Freezing one spin at a time: a lower bound for a ring of 13 sites in the Hubbard model

The 13 sites have one orbital each, and the 13 bonds are 1–2–…–13 and 1–13. The Hamiltonian is H = −t Σ hᵢⱼ + U Σ nᵢ↑nᵢ↓, where hᵢⱼ = Σσ (c†ᵢσ cⱼσ + h.c.) hops along a bond. Here t = 1 and U = 8, so energies are in units of t.

We bound E₀, the lowest energy of this finite lattice model with 14 electrons, from below using only 13×13 matrices.

Bounds are rounded outwards (lower ones down, upper ones up), unless marked “about”. Gaps and percentages come from the printed numbers.

The one-electron levels are −2, −1.771 (twice), −1.136 (twice), −0.241 (twice), 0.709 (twice), 1.497 (twice) and 1.942 (twice), so 14 free electrons close a shell below a gap of 0.950. Minimizing the one-body part and the interaction separately gives about −8.59. From above, the best determinant found, with Sᶻ = 1, gives 3.906 and a matrix-product state of bond dimension 200 gives E₀ ≤ 2.051, a correlation energy of 1.855.

Every multiplet has a state with seven electrons of each spin. Write H = H↑ + H↓, where H↑ has the up spins' one-body terms and half of the interaction. The down electrons don't move in H↑ (a Falicov–Kimball model), so its minimum is found by freezing them on seven sites, raising those by 4, and filling the lowest seven levels. H↓ has the same minimum. There are 1,716 patterns, in 76 symmetry classes, and all were bounded in interval arithmetic in <0.01 s. These are the lowest eight and the highest two. A bond is cut if just one of its ends holds a frozen electron.

frozen on | equivalent patterns | bonds cut | moving electrons there | energy ≥
{1, 3, 5, 6, 7, 9, 11} | 13 | 10 | 1.42 | 0.4876
{1, 3, 4, 5, 7, 9, 11} | 26 | 10 | 1.42 | 0.4881
{1, 2, 3, 5, 7, 9, 11} | 26 | 10 | 1.42 | 0.4994
{1, 2, 4, 6, 8, 10, 12} | 13 | 12 | 1.46 | 0.6059
{1, 3, 4, 5, 6, 8, 11} | 13 | 8 | 1.37 | 0.6208
{1, 2, 3, 4, 6, 9, 11} | 26 | 8 | 1.37 | 0.6220
{1, 2, 3, 4, 6, 8, 11} | 26 | 8 | 1.37 | 0.6228
{1, 2, 3, 4, 7, 9, 11} | 13 | 8 | 1.37 | 0.6245
{1, 2, 3, 4, 6, 7, 8} | 26 | 4 | 1.24 | 1.4534
{1, 2, 3, 4, 5, 6, 7} | 13 | 2 | 1.15 | 1.6395

With {1, 3, 5, 6, 7, 9, 11} frozen, the filled levels are −1.236, −0.660, −0.626, −0.260, −0.221, 0.764 and 2.727, and the next is 4.056. Before rounding, the filled levels add up to the table's first energy, so E₀ ≥ 2×0.4876 = 0.9752. That closes 90% of the distance from −8.59 to the upper bound and leaves 58% of the correlation energy. A term Σ wᵢ(nᵢ↑ − nᵢ↓) can be moved from one half to the other, but all sites are equivalent and the bound is concave in w, so that gains nothing. For other U and electron numbers N the same steps give:

U | N | a lowest pattern at w = 0 | bonds cut | E₀ ≥ | E₀ ≤ (determinant)
−4 | 14 | {1, 2, 4, 6, 8, 10, 12} | 12 | −36.404 | −33.720
0.5 | 14 | {1, 2, 4, 6, 8, 10, 12} | 12 | −14.787 | −14.707
2 | 14 | {1, 2, 4, 6, 8, 10, 12} | 12 | −10.220 | −9.053
4 | 14 | {1, 3, 5, 6, 7, 9, 11} | 10 | −5.612 | −2.926
16 | 14 | {1, 3, 4, 5, 6, 8, 11} | 8 | 10.883 | 13.134
8 | 8 | {1, 2, 3, 4} | 2 | −10.979 | −7.638
8 | 10 | {1, 2, 3, 7, 8} | 4 | −9.603 | −6.001
8 | 12 | {1, 3, 5, 6, 8, 10} | 10 | −7.025 | −4.094
8 | 16 | {1, 2, 3, 4, 5, 8, 9, 10} | 4 | 14.399 | 17.998
8 | 18 | {1, 2, 3, 4, 5, 6, 7, 8, 9} | 2 | 29.018 | 32.186
8 | 20 | {1, 2, 3, 4, 5, 6, 7, 8, 9, 10} | 2 | 46.036 | 47.704